Stretching zero-point energy of HNF⁻

Consider the 2 bonds of HNF⁻, leaving out all other motion: 1 is N–F (1.570 Å, a = 1.87 Å⁻¹); 2 is N–H (1.029 Å, a = 2.28 Å⁻¹). With Δrᵢ a bond's extension and aᵢ its Morse parameter, let xᵢ = aᵢΔrᵢ ∈ ℝ, pᵢ = −i∂/∂xᵢ and yᵢ = 1 − exp(−xᵢ). Wilson's kinetic matrix and B3LYP/def2-TZVPPD force constants, rounded and without couplings under 0.4%, give symmetric matrices g and f. In cm⁻¹, H = p·gp + y·fy, with

p·gp = 7.31p₁² + 93.2p₂² − 0.99p₁p₂,
y·fy = 17000y₁² + 29100y₂² − 230y₁y₂.

Bound its lowest eigenvalue E. All claims are about this model, not about experiment.

Bounds, including any figure marked "at least" or "at most", are rounded outwards (lower ones down, upper ones up); within lower bounds, ε and d·η/2 are rounded up, and the bonds' energies down, while the full N is shrunk slightly. The percentages below come from the printed numbers.

Uncoupled, each bond would be a Morse oscillator with energy √(gᵢᵢfᵢᵢ) − gᵢᵢ/4, in all 350.69200 + 1623.55154 = 1974.24354. Since |2gᵢⱼpᵢpⱼ| ≤ ε(gᵢᵢpᵢ² + gⱼⱼpⱼ²) for ε = |gᵢⱼ|/√(gᵢᵢgⱼⱼ), and likewise for f, paying for the cross terms leaves the shares (0.981, 0.981) of the gᵢᵢ and (0.994, 0.994) of the fᵢᵢ. So E ≥ 346.31 + 1603.37 = 1949.68, and with one quantum in bond 1 the next level is at least 2631.55.

Completing a square with any vector field F(x) gives p·gp ≥ div F − F·g⁻¹F. Take F = N(y − η) for a matrix N with diagonal d, so that div F = Σdᵢ(1 − yᵢ), and put η = f⁻¹d/2. What remains is a quadratic form, and

E ≥ tr N − d·η/2 whenever f − Nᵀg⁻¹N ⪰ 0.

For N = diag(343.3, 1637.6) that matrix has the pivots 872, 1.19, and E ≥ 1980.9 − 24.84. The choice N = √(gf) makes the matrix vanish. Its trace is half the sum of the harmonic frequencies 704.9, 3293.8, which before their rounding is at least 1999.34341. It has d = (352.50, 1646.85) and η = (0.0106, 0.0283), whose unrounded values give d·η/2 ≤ 25.19528. A rounded version that passes the test exactly is N = [352.49, −7.63; −9.57, 1646.84], which gives 1974.134.

From above, take the product of exp(−bᵢ(1 − mᵢ)xᵢ + bᵢyᵢ), with b = (48.22, 17.67) and means ⟨y⟩ = m = (0.0106, 0.0283). Its energy is 974.4951 (kinetic) + 974.5334 (variances) + 25.1470 (m·fm). Ritz's method multiplies it by polynomials in y. Each distance below is to the best opposite bound, 1974.148243 or 1974.148245, relative to the anharmonic correction 25.19528.

method | bound | distance | time
N diagonal | ≥ 1956.06 | 72% | 20 ms
N full (4 entries) | ≥ 1974.14813 | 0.00046% | 2 ms
degree 0 (1 function) | ≤ 1974.176 | 0.11% | 10 ms
degree 2 (6 functions) | ≤ 1974.14883 | 0.0023% | 20 ms
degree 4 (15 functions) | ≤ 1974.148246 | 1.2×10⁻⁵% | 20 ms
degree 6 (28 functions) | ≤ 1974.148245 | 7.9×10⁻⁶% | 10 ms

Temple's inequality, with the variance 0.0004193 at degree 6 and the next level's bound 2631.55, gives E ≥ 1974.148243. That beats the full N. So 1974.148243 ≤ E ≤ 1974.148245 for HNF⁻, and the uncoupled value is too high by at least 0.095.

Relative to the diagonal, bonds 1 and 2 are coupled by −0.019 in g and −0.005 in f, and their y's have correlation −0.005 in the Ritz state. Ignoring it costs at most 19 from below (N diagonal) and at most 0.028 from above (a product).

For other masses, recalculate the full N, and the Ritz value at degree 6 with b and m adapted to the new g. A deuteron on bond 2 makes g₂₂ = 49.76 and 1541.4795 ≤ E ≤ 1541.4798.

Gaps and ratios use the printed bounds unless stated. Intermediate decimals and uncertified values are each rounded from full precision. The final lower bound is from Temple's inequality. The rounded N that is printed proves less.